Temple's bound for an excited level of He₂H₆⁹⁺ as a bicapped trigonal antiprism

Nuclei 1–3 (charge 1) are at height z = 0.4, 0.6 from the z axis, at azimuths 0°, 120° and 240°; nuclei 4–6 (charge 1) are at height z = −0.4, 0.6 from the z axis, at azimuths 60°, 180° and 300°; nucleus 7 (charge 2) is at (0,0,1.6); nucleus 8 (charge 2) is at (0,0,−1.6). They are held fixed. An electron in ℝ³, at distances r₁, …, r₈ from them, has H = −½Δ − 1/r₁ − … − 1/r₆ − 2/r₇ − 2/r₈ in atomic units. We enclose the lowest level E that transforms like z under D₃d, about the centroid, from a trial function's mean ⟨H⟩ and variance σ².

Bounds are rounded outwards (lower ones down, upper ones up), and gaps come from the printed numbers. Each basis's ⟨H⟩ and Eckart's numerator are rounded up, and ρ and Eckart's denominator down.

The point group D₃d makes the sites within {1–6} and {7,8} equivalent. The distances, which the sums use unrounded, are
site | to 1 | to 2 | to 3 | to 4 | to 5 | to 6 | to 7 | to 8 | others' charge/distance, summed
1 | 0 | 1.04 | 1.04 | 1 | 1.44 | 1 | 1.34 | 2.09 | 7.07
7 | 1.34 | 1.34 | 1.34 | 2.09 | 2.09 | 2.09 | 0 | 3.2 | 4.30

All trial functions below have E's symmetry. If ρ is at most the next level of that symmetry, then ⟨(H−E)(H−ρ)⟩ ≥ 0, so E ≥ ⟨H⟩ − σ²/(ρ − ⟨H⟩) once ⟨H⟩ < ρ. Birman–Schwinger with N Sturmian shells on each of the 8 sites and a bounded tail certifies these floors under the first three such levels:
N | lowest | second | third | time
2 | −11.0 | −8.22 | −6.90 | 30 ms
4 | −7.37 | −5.68 | −3.87 | 30 ms
6 | −6.91 | −5.01 | −3.45 | 40 ms
8 | −6.84 | −4.83 | −3.37 | 90 ms
12 | −6.81 | −4.75 | −3.33 | 0.5 s
17 | −6.796 | −4.731 | −3.321 | 4.2 s
So take ρ = −4.74.

As a first trial function u, add up
3e^(−0.5rᵢ²) + 5e^(−2.5rᵢ²) for i = 1–3, and its negative for i = 4–6;
10e^(−2.5rᵢ²) + 5e^(−15rᵢ²) for i = 7, and its negative for i = 8.
With T = −½Δ and V = T − H, normalized u has ⟨T⟩ = 2.15, ⟨V⟩ = 8.74, ‖Tu‖² = 12.49, 2⟨Tu,Vu⟩ = 52.91 and ⟨V²⟩ = 87.71. So ⟨H⟩ is in [−6.60, −6.59] and σ² = ‖Hu‖² − ⟨H⟩² ≈ 12.49 − 52.91 + 87.71 − 43.48, from unrounded integrals, is at most 3.81, which gives E ≥ −6.60 − 3.81/1.85 ≥ −8.66.

Now give each site Gaussians with exponents 0.05×2.5ʲ, j = 0–32 for s, 0–16 for p, 0–7 for d and 2–5 for f, and keep their combinations of that symmetry; the interval integrals take 48 s. Temple uses the Ritz vector, and Lehmann's bound is Temple's maximized over the basis, which grows in j or in angular momentum, whichever gives the smaller σ². The split is the percentage of σ² within 0.05 of a site, from 0.05 to 0.5, and beyond 0.5 (uncertified).
basis | size | ⟨H⟩ | σ² ≤ | split | Temple | Lehmann | its gap/(−E)
s, j≤4 | 10 | −6.602 | 3.98 | 33/50/17 | −8.74 | −8.01 | 21%
s, j≤7 | 16 | −6.687 | 2.65 | 65/18/17 | −8.05 | −7.55 | 13%
s, j≤11 | 24 | −6.690 | 1.11 | 36/24/40 | −7.26 | −7.15 | 6.8%
sp, j≤11 | 60 | −6.7877 | 0.394 | 90/4/6 | −6.981 | −6.880 | 1.4%
sp, j≤16 | 85 | −6.7877 | 0.0769 | 50/18/32 | −6.826 | −6.817 | 0.43%
spd, j≤16 | 117 | −6.7902 | 0.0376 | 97/1/2 | −6.809 | −6.803 | 0.19%
spd, j≤21 | 127 | −6.79022 | 0.00489 | 77/7/16 | −6.7927 | −6.7924 | 0.032%
spd, j≤26 | 137 | −6.790228 | 0.00155 | 28/23/49 | −6.79099 | −6.79083 | 0.0089%
spdf, j≤26 | 161 | −6.790262 | 0.000461 | 82/6/12 | −6.79049 | −6.79048 | 0.0032%
spdf, j≤32 | 173 | −6.7902625 | 0.000110 | 24/25/51 | −6.790317 | −6.790309 | 0.00068%
In the last row Temple's bound is 0.000110/2.05 ≈ 5.4×10⁻⁵ under ⟨H⟩, and beats the Sturmian floor −6.796.

Raising the top exponent from 116415 to 1.1×10⁷ divides σ² by 7.7 and lifts Temple's bound by 0.016, while the unrounded ⟨H⟩ moves by 1×10⁻⁸. A missing cusp costs variance in proportion to (charge × ψ)² at the site. The best ψ has |ψ| = 0.32 at {1–6} and |ψ| = 0.89 at {7,8}, which, counting every site, predicts shares of 9% and 91%; within 0.05 of the sites, the row spd, j≤16 has 9% and 91%. In the row sp, j≤11, Lehmann's vector cuts Temple's error, measured from −6.7902625, 2.1-fold although only 76% of it is the wanted state; 24% is the last row's second Ritz state, at −4.72.

Leaving out some of the 173 functions moves the two unrounded bounds as follows:
left out | ⟨H⟩ rises by | Lehmann falls by
j>11 | 1.1×10⁻⁵ | 0.071
exponents up to 0.125 | 1.5×10⁻⁷ | 9.5×10⁻⁷
p | 0.0016 | 0.017
d | 0.00039 | 0.0030
f | 3.4×10⁻⁵ | 0.00035
those on {1–6} | 0.039 | 0.022
those on {7,8} | 0.099 | 0.060

The second level's floor from N = 2, −8.22, is under E itself and can't serve as ρ. With ρ = −5.68 from N = 4, Temple's last gap would be 9.9×10⁻⁵ in place of 5.4×10⁻⁵. Lehmann's method with two levels under ρ = −3.33 gives E ≥ −6.790290. Its floor for the second level of this symmetry, with the second Ritz value, puts that level in [−4.718844, −4.718774], which is [2.071418, 2.071516] above E. By Eckart's inequality, at most (⟨H⟩ − E)/(ρ − E) ≤ 2.8×10⁻⁵/2.05 ≤ 1.4×10⁻⁵ of the last Ritz vector's squared norm lies outside the true state. Altogether −6.79029 ≤ E ≤ −6.7902625.